Three electrons in a double well, in one dimension

Three electrons (ħ = m = 1) move in the continuum on the whole line, in the potential v(x) = −5 exp(−(x + 1.25)²/0.5625) − 5 exp(−(x − 1.25)²/0.5625). They have the softened Coulomb repulsion w(r) = 0.5/√(r² + 0.25). E is the lowest doublet, and E′ the lowest quartet.

Bounds, including those on v and orbital energies, are rounded outwards (lower ones down, upper ones up). Gaps come from the printed numbers.

Cutting the line at ±11 with Neumann conditions can only lower E, and v ≥ −0.001 outside. With one, two or three electrons out there, their repulsion dropped and the rest bounded as below, the energy is at least −6.271 − 0.001 = −6.272, −3.277 − 2 × 0.001 = −3.279 or −3 × 0.001 = −0.003. So a lower bound for |x| < 11 holds on the whole line, up to −6.272.

Inside the cuts, orbitals 1 to 4 have energies of at least −3.277, −3.188, −0.763, −0.249. Dropping w gives E ≥ −2 × 3.277 − 3.188 = −9.742.

A preliminary trial state gives E ≤ −8.58. Bazley's inequality w ≥ P[P(w + c)⁻¹P]⁻¹P − c holds for any projection P and shift c > 0. If P keeps the orbital products with energy under the cutoff −8.58 + 3c, all others stay at or above −8.58, and a finite matrix gives the bound. Projected singly, the pairs in the orbitals (1,1,2), even or odd under exchange, would trade means for harmonic means:
pair | number | ⟨w⟩ | 1/⟨1/(w + 0.3)⟩ − 0.3
(1,1) even | 1 | 0.479 | 0.374
(1,2) odd | 1.5 | 0.480 − 0.270 ≈ 0.210 | 0.203
(1,2) even | 0.5 | 0.480 + 0.270 ≈ 0.750 | 0.704
First order is about −9.742 + 0.479 + 1.5 × 0.210 + 0.5 × 0.750 ≈ −8.573. The cutoff −7.68 keeps two doublets and gives −8.626. The best trial state's main configurations in the first eight orbitals have these uncertified weights.
orbitals | energy | in that matrix's lowest state | in the best trial state
(1,1,2) | −2 × 3.277 − 3.188 = −9.742 | 1.0000 | 0.9974
(1,2,3) | −3.277 − 3.188 − 0.763 = −7.228 | left out | 0.0009
(1,1,4) | −2 × 3.277 − 0.249 = −6.803 | left out | 0.0005
all others | – | under 0.0005 | 0.0012

Rayleigh–Ritz with walls at ±11 gives upper bounds, and gaps are relative to w's effect, 1.16.
c | cutoff | Neumann states | lower | upper | gap | time
0.3 | −7.68 | 2 | −8.626 | −8.573 | 4.6% | 20 ms
0.7 | −6.48 | 12 | −8.606 | −8.576 | 2.6% | 30 ms
1.5 | −4.08 | 69 | −8.5906 | −8.5810 | 0.83% | 40 ms
2 | −2.58 | 227 | −8.5871 | −8.5820 | 0.44% | 70 ms
3 | 0.42 | 844 | −8.5848 | −8.5826 | 0.19% | 0.37 s
So −8.5848 ≤ E ≤ −8.5826. Removing electrons in turn (the least spin is lowest, by Lieb–Mattis) leaves two electrons in [−6.27013, −6.27011], costing 2.31247 to 2.31469, then one electron in [−3.27643, −3.27642], costing 2.99368 to 2.99371.

The same method encloses the other state.
state | bound without w (inside the cuts) | main orbitals and weight | lower | upper | minus E
lowest quartet | −7.228 | (1,2,3), 98% | −6.3319 | −6.3307 | [2.2507, 2.2541]

Other repulsions give:
w | E | E′ − E
0.05/√(r² + 0.25) | [−9.62415, −9.62411] | [2.48785, 2.48792]
0.125/√(r² + 0.25) | [−9.44963, −9.44944] | [2.44924, 2.44954]
0.25/√(r² + 0.25) | [−9.15995, −9.15929] | [2.38372, 2.38538]
0.75/√(r² + 0.25) | [−8.0188, −8.0100] | [1.8500, 2.1188]